The one-dimensional soft-Coulomb model of [Be–He–H]³⁺

Four electrons on a continuous line repel by w(r) = 1/√(r² + 1), in atomic units. Fixed nuclei of charges 4, 2 and 1 at x = −2.25, −0.75 and 2.25 attract each with v(x) = −4/√((x + 2.25)² + 1) − 2/√((x + 0.75)² + 1) − 1/√((x − 2.25)² + 1). E is the lowest singlet, and E′ the lowest triplet. Nuclear repulsion is not included.

Bounds, including those on v and orbital energies, are rounded outwards (lower ones down, upper ones up). Gaps come from the printed numbers.

Cutting the line at ±10 with Neumann conditions can only lower E, and v ≥ −0.809 outside. With one, two, three or four electrons out there, their repulsion dropped and the rest bounded as below, the energy is at least −11.069 − 0.809 = −11.878, −8.620 − 2 × 0.809 = −10.238, −4.703 − 3 × 0.809 = −7.130 or −4 × 0.809 = −3.236. So a lower bound for |x| < 10 holds on the whole line, up to −11.878.

At the nuclei, v(−2.25) = −4 − 2/√3.25 − 1/√21.25 = −5.326, v(−0.75) = −4/√3.25 − 2 − 1/√10 = −4.535 and v(2.25) = −4/√21.25 − 2/√10 − 1 = −2.500. Inside the cuts, orbitals 1 to 5 have energies of at least −4.703, −3.628, −2.769, −2.260, −1.842. Dropping w gives E ≥ −2 × 4.703 − 2 × 3.628 = −16.662.

A preliminary trial state gives E ≤ −12.92. Bazley's inequality w ≥ P[P(w + c)⁻¹P]⁻¹P − c holds for any projection P and shift c > 0. If P keeps the orbital products with energy under the cutoff −12.92 + 6c, all others stay at or above −12.92, and a finite matrix gives the bound. Projected singly, the pairs in the orbitals (1,1,2,2), even or odd under exchange, would trade means for harmonic means:
pair | number | ⟨w⟩ | 1/⟨1/(w + 0.1)⟩ − 0.1
(1,1) even | 1 | 0.801 | 0.760
(1,2) odd | 3 | 0.666 − 0.101 ≈ 0.565 | 0.527
(1,2) even | 1 | 0.666 + 0.101 ≈ 0.767 | 0.714
(2,2) even | 1 | 0.645 | 0.556
First order is about −16.662 + 0.801 + 3 × 0.565 + 0.767 + 0.645 ≈ −12.754. The cutoff −12.32 keeps 55 singlets and gives −12.942. The best trial state's main configurations in the first eight orbitals have these uncertified weights.
orbitals | energy | in that matrix's lowest state | in the best trial state
(1,1,2,2) | −2 × 4.703 − 2 × 3.628 = −16.662 | 0.8482 | 0.8431
(1,1,2,4) | −2 × 4.703 − 3.628 − 2.260 = −15.294 | 0.0837 | 0.0861
(1,1,2,3) | −2 × 4.703 − 3.628 − 2.769 = −15.803 | 0.0345 | 0.0353
(1,2,2,3) | −4.703 − 2 × 3.628 − 2.769 = −14.728 | 0.0227 | 0.0234
(1,1,3,3) | −2 × 4.703 − 2 × 2.769 = −14.944 | 0.0053 | 0.0055
(1,1,2,5) | −2 × 4.703 − 3.628 − 1.842 = −14.876 | 0.0028 | 0.0031
(1,2,2,4) | −4.703 − 2 × 3.628 − 2.260 = −14.219 | 0.0005 | 0.0006
all others | – | 0.0023 | 0.0029

Rayleigh–Ritz with walls at ±10 gives upper bounds, and gaps are relative to w's effect, 3.74.
c | cutoff | Neumann states | lower | upper | gap | time
0.1 | −12.32 | 55 | −12.942 | −12.923 | 0.51% | 80 ms
0.3 | −11.12 | 142 | −12.9316 | −12.9246 | 0.19% | 0.11 s
0.7 | −8.72 | 634 | −12.9268 | −12.9252 | 0.043% | 0.38 s
1 | −6.92 | 1552 | −12.92599 | −12.92537 | 0.017% | 1.7 s
So −12.92599 ≤ E ≤ −12.92537. Removing electrons in turn (the least spin is lowest, by Lieb–Mattis) leaves [Be–He–H]⁴⁺ in [−11.06812, −11.06771], costing 1.85725 to 1.85828, then [Be–He–H]⁵⁺ in [−8.61914, −8.61912], costing 2.44857 to 2.44900, then [Be–He–H]⁶⁺ in [−4.70300, −4.70299], costing 3.91612 to 3.91615.

The same method encloses the other state.
state | bound without w (inside the cuts) | main orbitals and weight | lower | upper | minus E
lowest triplet | −15.803 | (1,1,2,3), 62% | −12.5381 | −12.5365 | [0.38727, 0.38949]

Moving the three nuclei gives:
spacings | nuclear repulsion | that plus E | E′ − E
0.5, 2 | 8w(0.5) + 2w(2) + 4w(2.5) = 9.5354 | [−4.9325, −4.9303] | [0.4891, 0.4936]
1, 2.5 | 8w(1) + 2w(2.5) + 4w(3.5) = 7.4985 | [−6.1802, −6.1783] | [0.4011, 0.4067]
1.5, 3 | 8w(1.5) + 2w(3) + 4w(4.5) = 5.937779 | [−6.98822, −6.98759] | [0.38727, 0.38949]
2, 3.5 | 8w(2) + 2w(3.5) + 4w(5.5) = 4.8427 | [−7.4131, −7.4103] | [0.3931, 0.3987]
3, 4.5 | 8w(3) + 2w(4.5) + 4w(7.5) = 3.4923 | [−7.6953, −7.6929] | [0.3456, 0.3539]
The total falls at each step outwards.